Barta's bound for the XXZ model on a Möbius ladder with 3 rungs

For 6 spins 1/2, H = Σ (SᵢˣSⱼˣ + SᵢʸSⱼʸ + 0.5 SᵢᶻSⱼᶻ) over 9 bonds: 1–2, 1–4, 1–6, 2–3, 2–5, 3–4, 3–6, 4–5, 5–6. Bound the lowest energy E with total Sᶻ = 0, and the step from E to the lowest energy with Sᶻ = 1.

Bounds are rounded outwards (lower ones down, upper ones up) unless marked “about”. Errors and the step's range come from the printed bounds.

Rotating the sublattice {1,3,5} by π about z (Marshall) makes every exchange element −1/2, so E ≥ min Hψ/ψ for any ψ > 0 on the 20 configurations with 3 spins down. If a counts antiparallel bonds, ψ = 1 has Hψ/ψ = 1.125 − 0.75a. As a is at most 9 and averages 9×2×3×3/(6×5) = 27/5, −5.625 ≤ E ≤ −2.925.

Take ψ = tᵃ with t = 1.21. Exchanging an antiparallel bond's spins adds −½t^(the change in a) to the diagonal energy. The worst configuration at each a:
a | configurations | down spins of the worst | Hψ/ψ
9 | 2 | {1,3,5} | −1.125 − ½(9t⁻⁴) ≥ −3.225
5 | 18 | {1,2,3} | −0.125 − ½(t⁴ + 4) ≥ −3.197
So E ≥ −3.225. Raising t worsens the row a = 5, and lowering it a = 9. Numerically, those values of a hold 66% and 34% of the true state's weight.

For comparison, a star of d bonds with Sᶻ = m has its lowest level at −Δ/4 − ½√((d+1)²/4 + (Δ² − 1)m²) if |m| ≤ (d − 1)/2, where Δ = 0.5 is the zz coupling. Its polarized states, at Δd/4, lie higher. H is the sum of the stars of 3 bonds around {1,3,5}, with the minima −0.125 − 4/4, so E ≥ −3×1.125 = −3.375.

The eigenvector certifies −3.20614 ≤ E ≤ −3.20613. Barta's and Rayleigh's bounds, each optimized, with parameters counted after symmetry and errors relative to that upper end:
  tᵃ (1 parameter): −3.20614 (<0.001%) and −3.20613 (<0.001%)
  + pairs at distance 2 (1 parameter): −3.20614 (<0.001%) and −3.20613 (<0.001%)
Rayleigh's best t is about 1.213, and at its unrounded value Barta's bound is about −3.20614.

With 2 spins down, such functions give [−2.58722, −2.58721]. So by them alone the step lies between −2.58722 + 3.20613 = 0.61891 and −2.58721 + 3.20614 = 0.61893. That sector's eigenvector certifies [−2.58722, −2.58721], and the two eigenvectors put the difference in [0.61891, 0.61893].